The monomer–dimer gas on the square lattice with two types of bond

The infinite square lattice has sites A and B in each cell (r₁,r₂). With a bare letter meaning cell 0, the bonds of type 1 are the translates of A–B, A–B(−1,0) and A–B(0,−1); those of type 2 are the translates of A–B(−1,−1). Dimers cover bonds, no two sharing a site, with activity 2z on type 1 and z on type 2, where z = 1/2. Bound the pressure p = lim (ln Z)/N per site.

Bounds are rounded outwards (lower ones down, upper ones up). Gaps and percentages come from the printed numbers.

By Heilmann–Lieb the matching polynomial's roots are real, with squares x ≤ 4×6 = 24, as a path continues along bonds of total weight at most 6. So p is the mean of g(x) = ½ ln(1 + (1/2)x), whose derivatives alternate in sign. By Godsil, ⟨xᵏ⟩ counts closed walks of length 2k on the tree of self-avoiding paths, each outward step weighted by its activity over z.

From any site, the paths of 1, 2, … steps weigh 7, 36, 186, 896, 4396, and the closed walks of 2, 4, … steps 7, 7² + 3×2×5 + 6 = 85, 7³ + 2×7×36 + 3×2×5² + 6² + 186 = 1219, then 18945 and 308647.
With two rings of 4 bonds per cell, of total weight 16, the mean first departs from that on the tree of all non-reversing paths at k = 4: 19009 − 8×16/2 = 18945.

For k = 0, 1, …, the moments mₖ = ⟨xᵏ⟩ begin 1, 7, 85, 1219, 18945, 308647, 5186149, 89059411. The means of (24 − x)xᵏ begin 17, 83, 821, 10311, 146033, 2221379.

A Gauss, Radau or Lobatto rule replaces the spectrum by a few weighted nodes with the same moments up to order K, fixing none, one or both ends of x's range as nodes. The others are the roots of a polynomial that is orthogonal under the weight which vanishes at those ends. The rule integrates a Hermite interpolant of g, whose remainder has one sign, so rules with a node at 0 give lower bounds and the others upper bounds.
K = 1: Lobatto gives (17/24) g(0) + (7/24) g(24), so p ≥ 0.374.
   Gauss gives g(7), so p ≤ 0.753.
K = 2: Radau gives (36/85) g(0) + (49/85) g(85/7), so p ≥ 0.563.
   Radau gives (289/325) g(83/17) + (36/325) g(24) ≈ 0.5495 + 0.1421, so p ≤ 0.692.
K = 3: Lobatto gives (589/1642) g(0) + 0.5947 g(821/83) + (109/2342) g(24) ≈ 0 + 0.5301 + 0.0597, so p ≥ 0.589.
   Gauss, from the roots of 3x² − 52x + 109, gives 0.6338 g((26 − √349)/3) + 0.3662 g((26 + √349)/3) ≈ 0.253 + 0.391, so p ≤ 0.644.
K = 4: Radau, from the roots of 327x² − 7250x + 31091, gives 0.2617 g(0) + 0.4815 g(5.812) + 0.2568 g(16.36) ≈ 0 + 0.3280 + 0.2847, so p ≥ 0.612.
   Radau, from the roots of 1767x² − 26786x + 45443, gives 0.56997 g(1.946) + 0.41068 g(13.21) + 0.019354 g(24) ≈ 0.194 + 0.417 + 0.025, so p ≤ 0.636.
K = 5: Lobatto, from the roots of 45443x² − 913852x + 3394093, gives 0.2352 g(0) + 0.4564 g(4.916) + 0.3003 g(15.19) + 0.008054 g(24) ≈ 0 + 0.283 + 0.323 + 0.010, so p ≥ 0.616.
   Gauss, from the roots of 1017x³ − 27627x² + 184729x − 184531, gives 0.44508 g(1.207) + 0.36427 g(8.719) + 0.19065 g(17.24) ≈ 0.105 + 0.306 + 0.216, so p ≤ 0.627.
K = 6: Radau, from the roots of 184531x³ − 5899871x² + 53185447x − 117822863, gives 0.1873 g(0) + 0.378796 g(3.29650) + 0.285064 g(10.8905) + 0.1488 g(17.79) ≈ 0 + 0.18445 + 0.26559 + 0.17053, so p ≥ 0.6205.
   Radau, from the roots of 2394821x³ − 60262441x² + 362335697x − 311258713, gives 0.41015 g(1.0274) + 0.359426 g(7.6934) + 0.227166 g(16.443) + 0.00325541 g(24) ≈ 0.08502 + 0.28364 + 0.25233 + 0.00417, so p ≤ 0.6252.

Gaps are relative to the last row's midpoint, p ≈ 0.623, and some odd K are skipped.
K | p ≥ | p ≤ | gap/p
6 | 0.6205 | 0.6252 | 0.75%
7 | 0.6213 | 0.6235 | 0.35%
8 | 0.6221 | 0.6232 | 0.18%
10 | 0.62247 | 0.62272 | 0.040%
12 | 0.622557 | 0.622614 | 0.0091%
13 | 0.622565 | 0.622594 | 0.0047%
These rules and 13 exact moments took 0.2 s. The Mayer series begins 7/4 − 85/16 + 1219/48 − 18945/128 ≈ −126.2, with growing terms. At K = 8, knowing only x ≤ 48 gives p ≤ 0.6234, and having no ceiling p ≤ 0.6235, which multiply the gap by 1.2 and 1.3.

The covered share of the sites is ρ = ⟨zx/(1 + zx)⟩. Its derivatives in x alternate too, and the rules without the top node are Padé approximants. These are the first few.
ρ ≤ 7z/(1 + 7z) ≤ 0.7778
ρ ≥ 49z/(7 + 85z) ≥ 0.4949
ρ ≤ (21z + 109z²)/(3 + 52z + 109z²) ≤ 0.6712
ρ ≥ (2289z + 22955z²)/(327 + 7250z + 31091z²) ≥ 0.5870
ρ ≤ (7119z + 106944z² + 184531z³)/(1017 + 27627z + 184729z² + 184531z³) ≤ 0.6347
K = 13 gives 0.61917 ≤ ρ ≤ 0.61943. The Bethe approximation, which ignores rings, gives p ≈ 0.6215, and that lies 0.17% of p below the lower bound.